Certifying the spin gap of an acyclic C₉H₁₁ radical in the Pariser–Parr–Pople model

The molecule is C₉H₁₁, with the SMILES [CH2]C(=CC=C)C(=C)C=C. Its nine carbons, numbered in that order, have one π orbital each, and the eight bonds are 1–2–3–4–5, 6–7, 8–9, 2–6 and 6–8. The Hamiltonian is H = −t Σ hᵢⱼ + U Σ nᵢ↑nᵢ↓ + Σ Vᵢⱼ(nᵢ − 1)(nⱼ − 1), where hᵢⱼ = Σσ (c†ᵢσ cⱼσ + h.c.) hops along a bond. Here t = 2.4 eV and U = 11.26 eV. The geometry is idealized as flat, with bonds of 1.4 Å and 120° angles; 6–2–3–4, 1–2–6–7, 2–3–4–5 and 2–6–8–9 are trans. The last sum has each pair of atoms once. At r Å apart, Vᵢⱼ is Ohno's form U/√(1 + (Ur/14.4)²) rounded to 0.01 eV, which at the shortest distances gives 7.59 eV at 1.40 Å, 5.25 eV at 2.425 Å and 4.68 eV at 2.80 Å.

For nine π electrons in this finite lattice model, E(S) is the lowest energy with total spin S. Which spin lies lowest, and by how much?

Bounds are rounded outwards (lower ones down, upper ones up). Gaps and percentages come from the rounded numbers.

The Hückel levels are ±5.069, ±3.591, ±2.400, ±1.315 and 0 eV, so nine free electrons leave an open shell, with one in the orbital at 0 eV. That level is spanned by |1⟩ − |3⟩ + |5⟩. Atoms 1, 3, 5, 6 and 9 form one sublattice, against four in the other, so Ovchinnikov's rule suggests S = 1/2. The table has the first four of the five possible spins.

S | multiplets | free electrons | E(S) ≤ (numerical eigenvector)
1/2 | 8,820 | −24.75 | −17.429
3/2 | 5,760 | −22.12 | −15.482
5/2 | 1,215 | −17.32 | −11.979
7/2 | 80 | −10.14 | −7.014

The trial states suggest Δ = E(3/2) − E(1/2) ≈ 1.947 eV, but a positive lower bound on Δ needs a lower bound on E(3/2) above −17.429 eV. We minimize ⟨H⟩ over moments for which ⟨A†B⟩ is a positive semidefinite matrix, and verify the dual solution in interval arithmetic. The sector enters as ⟨A†Z⟩ = 0 for Z = Σnᵢ − 9 and the total Sᶻ − S and S⁺, which annihilate a multiplet's top state. Moments are averaged over particle–hole conjugation. Rung 0 draws A and B from 1, cᵢσ, nᵢ, nᵢ↑nᵢ↓, cᵢ↑cᵢ↓ and the spins Sᵢ, and each later rung adds a family, all together with adjoints, spin-rotated images and i ↔ j.

rung | added | moments | seconds | E(1/2) ≥ | E(3/2) ≥ | Δ ≥ | Δ ≤
0 | – | 306 and 306 | 0.3 | −24.751 | −22.121 | −4.692 | 9.269
1 | nᵢ↓cᵢ↑ on the 9 atoms | 414 and 414 | 0.3 | −20.258 | −18.401 | −0.972 | 4.776
2 | c†c and cc on all 36 pairs (the D, Q and G conditions) | 2808 and 2808 | 51 | −17.561 | −15.598 | 1.831 | 2.079
3 | Sᶻᵢcⱼ↑ + S⁻ᵢcⱼ↓ on the 8 bonds | 3023 and 3023 | 55 | −17.557 | −15.597 | 1.832 | 2.075
4 | nᵢcⱼ↑ on the 8 bonds | 3408 and 3408 | 71 | −17.543 | −15.590 | 1.839 | 2.061
5 | c†ⱼ↓cᵢ↑cᵢ↓ on the 8 bonds | 3945 and 3945 | 85 | −17.530 | −15.585 | 1.844 | 2.048

Rung 2 is the first to prove Δ > 0, and the last bracket is 10% as wide as the expected gap. For the other spins, rung 1 without the condition on S⁺ gives E(S) ≥ −14.699 eV for all S ≥ 5/2. So the ground state is a doublet, as the sublattice count suggested, and these bounds put every other spin at least 1.844 eV higher. The differences of each rung's two lower bounds, 1.857, 1.963, 1.960, 1.953 and 1.945 eV from rung 1 on, are only estimates. At rung 1, a rotation-invariant mixture with only ⟨S²⟩ ≥ 15/4 has 225 moments and gives E(3/2) ≥ −20.463 eV, a loss of 2.062 eV. Keeping Sᶻ = 3/2 but dropping the condition on S⁺ gives −18.401 eV, with no loss at these digits.

Some uncertified moments at rung 5, beside the trial states', are:

moment | S = 1/2, optimum | S = 1/2, trial | S = 3/2, optimum | S = 3/2, trial
⟨Sᶻ₁⟩ | 0.210 | 0.207 | 0.293 | 0.289
⟨Sᶻ₂⟩ | −0.062 | −0.060 | −0.046 | −0.053
⟨Sᶻ₃⟩ | 0.215 | 0.222 | 0.229 | 0.238
⟨Sᶻ₄⟩ | −0.068 | −0.068 | −0.060 | −0.070
⟨Sᶻ₅⟩ | 0.211 | 0.210 | 0.234 | 0.232
⟨Sᶻ₆⟩ | 0.017 | 0.016 | 0.127 | 0.135
⟨Sᶻ₇⟩ | −0.029 | −0.030 | 0.422 | 0.432
⟨Sᶻ₈⟩ | −0.006 | −0.005 | 0.019 | 0.013
⟨h₁₂⟩ | 1.390 | 1.414 | 1.203 | 1.234
⟨h₂₃⟩ | 1.004 | 0.996 | 0.924 | 0.912
⟨h₂₆⟩ | 0.664 | 0.635 | 0.918 | 0.911
⟨h₃₄⟩ | 1.081 | 1.072 | 1.124 | 1.118
⟨h₄₅⟩ | 1.474 | 1.488 | 1.420 | 1.447
⟨h₆₇⟩ | 1.590 | 1.618 | 0.614 | 0.584
⟨h₆₈⟩ | 0.733 | 0.718 | 1.188 | 1.202
⟨h₈₉⟩ | 1.716 | 1.730 | 1.179 | 1.187
electrons per orbital at −2.400 | 1.907 | 1.909 | 1.842 | 1.852
electrons per orbital at −1.315 | 1.851 | 1.863 | 1.080 | 1.076
electrons per orbital at 0.000 | 1.000 | 1.000 | 1.000 | 1.000
electrons per orbital at 1.315 | 0.149 | 0.137 | 0.920 | 0.924
electrons per orbital at 2.400 | 0.093 | 0.091 | 0.158 | 0.148

For the plain Hubbard model on the same graph, in units of t, the first rungs give these lower bounds on Δ.

model | E(1/2) ≤ | E(3/2) ≤ | difference | rung 1 | rung 2
Hubbard, U = 1t | −8.348 | −7.492 | 0.856 | 0.737 | 0.841
Hubbard, U = 2t | −6.780 | −6.091 | 0.689 | 0.378 | 0.631
Hubbard, U = 4t | −4.649 | −4.171 | 0.478 | −0.064 | 0.307